A particle in a polyomino of 13 squares with two partitions

A B · ·
C D E F
G H I J
K L M ·

A to M are unit squares. Walls of zero thickness stand between D and E and between E and I. Bound the lowest eigenvalue λ of the continuum −∇² in the lettered region, with ψ = 0 on its walls. How much does λ rise when one square is removed?

Bounds, including those on each rise, are rounded outwards (lower ones down, upper ones up). Gaps and rises come from the printed bounds.

Enlarging the region lowers λ, so the enclosing 4×4 box gives λ ≥ π²(1/16 + 1/16) ≥ 1.233. Rounding it into a disc of the same area 13 also lowers it (Faber–Krahn), so λ ≥ 2.4048²π/13 ≥ 1.397. Along a wall-to-wall chord of length ℓ, the kinetic energy is at least π²/ℓ² per unit probability. Summed over the axis-parallel chords through a point, 1/ℓ² is 1/16 + 1/16 = 1/8 in G and H; 1/16 + 1/9 = 25/144 in K and L; 1/16 + 1/4 = 5/16 in A, B, C, D, I and J; 1/9 + 1/4 = 13/36 in M; 1/4 + 1/4 = 1/2 in F; 1/4 + 1 = 5/4 in E. So λ ≥ π²/8 ≥ 1.233.

The inscribed 2×4 rectangle ABCDGHKL gives λ ≤ 5π²/16 ≤ 3.085. A better trial state mixes the normalized ground states of three rectangles, each extended by zero: u₁ on ABCDGHKL (2×4, level 3.085), u₂ on GHIKLM (3×2, level 3.565) and u₃ on GHIJ (4×1, level 10.49). Where they overlap, (∫uᵢuⱼ, ∫∇uᵢ·∇uⱼ) is (0.486, 0.834) for u₁u₂; (0.347, 0.430) for u₁u₃; (0.534, 1.65) for u₂u₃. These are rounded to the safe side, and ψ = 10u₁ + 6u₂ + u₃ has ∫ψ² ≥ 208.668 and ∫|∇ψ|² ≤ 575.81, so λ ≤ 2.760.

Hersch's method gives each shared edge its own number p, and adds p∫ψ² over that edge to the energy on one side and −p∫ψ² on the other, which changes nothing in total. Each square then separates into intervals with these Robin coefficients at their ends (∞ at walls), and λ is at least the lowest square's level. The table gives each interval's two coefficients and its ground state, with rounded constants and coordinates measured within the square, and adds up the exact levels, each rounded down.

square | x ends: ground state | y ends: ground state | level ≥
A | (∞, 0.04): sin(1.60x) | (−1.05, ∞): sinh(0.389(1−y)) | 2.546 − 0.152 = 2.394
B | (−0.04, ∞): sin(1.54(1−x)) | (−1, ∞): (1−y) | 2.386
C | (∞, −0.23): sin(1.41x) | (−0.26, 1.05): sin(0.638(1−y) + 0.55) | 1.985 + 0.406 = 2.391
D | (0.23, ∞): sin(1.70(1−x)) | (−0.78, 1): sinh(0.723(1−y) + 0.91) | 2.906 − 0.523 = 2.383
E | (∞, −2.75): sinh(2.73x) | (∞, ∞): sin(πy) | −7.435 + 9.869 = 2.434
F | (2.75, ∞): sin(2.42(1−x)) | (−1.95, ∞): sinh(1.86(1−y)) | 5.856 − 3.450 = 2.406
G | (∞, −0.4): sin(1.26x) | (0.61, 0.26): cos(0.887y − 0.60) | 1.598 + 0.787 = 2.385
H | (0.4, 1.14): cos(1.13x − 0.34) | (0.47, 0.78): cos(1.06y − 0.42) | 1.276 + 1.113 = 2.389
I | (−1.14, 1.79): sinh(1.08(1−x) + 0.69) | (0.61, ∞): sin(1.88(1−y)) | −1.158 + 3.549 = 2.391
J | (−1.79, ∞): sinh(1.67(1−x)) | (∞, 1.95): sin(2.28y) | −2.778 + 5.192 = 2.414
K | (∞, −0.52): sin(1.14x) | (∞, −0.61): sin(1.04y) | 1.309 + 1.082 = 2.391
L | (0.52, 0.52): cos(0.978x − 0.49) | (∞, −0.47): sin(1.20y) | 0.955 + 1.431 = 2.386
M | (−0.52, ∞): sin(1.14(1−x)) | (∞, −0.61): sin(1.04y) | 1.309 + 1.082 = 2.391

Hence λ ≥ 2.383, set by D. Subdividing tightens this. Each row below uses the optimal p on its grid for the lower bound, and Rayleigh–Ritz with piecewise biquadratic functions for the upper one. Graded parts grow as 1:3:5:… from both ends.

parts per side | numbers p | functions | lower | upper | gap/upper | time
1 | 16 | 33 | 2.389 | 2.547 | 6.2% | 7 ms
2 equal | 84 | 169 | 2.450 | 2.528 | 3.1% | 10 ms
4 equal | 376 | 753 | 2.486 | 2.522 | 1.4% | 30 ms
8 equal | 1584 | 3169 | 2.503 | 2.519 | 0.64% | 0.1 s
8 graded | 1584 | 3169 | 2.5094 | 2.5176 | 0.33% | 0.1 s
16 graded | 6496 | 12993 | 2.5150 | 2.5174 | 0.095% | 0.7 s

The certificate's 2.383 closes 88% of the gap between Faber–Krahn's 1.397 and the upper bound 2.5174.

Removing a square can only raise λ. The same method encloses the new level, here for seven of the squares, favouring the well-occupied ones, beside the (uncertified) probability that each held before. Rises are measured from [2.5150, 2.5174].

removed | probability | lower | upper | rise
A | 1.5% | 2.662 | 2.667 | 5.7% to 6.1%
D | 12% | 3.415 | 3.419 | 35% to 36%
G | 16% | 4.204 | 4.219 | 66% to 68%
H | 32% | 4.694 | 4.699 | 86% to 87%
I, which cuts off EFJ | 5.4% | 3.046 | 3.048 | 20% to 22%
L | 13% | 3.403 | 3.408 | 35% to 36%
M | 3.5% | 2.887 | 2.892 | 14% to 15%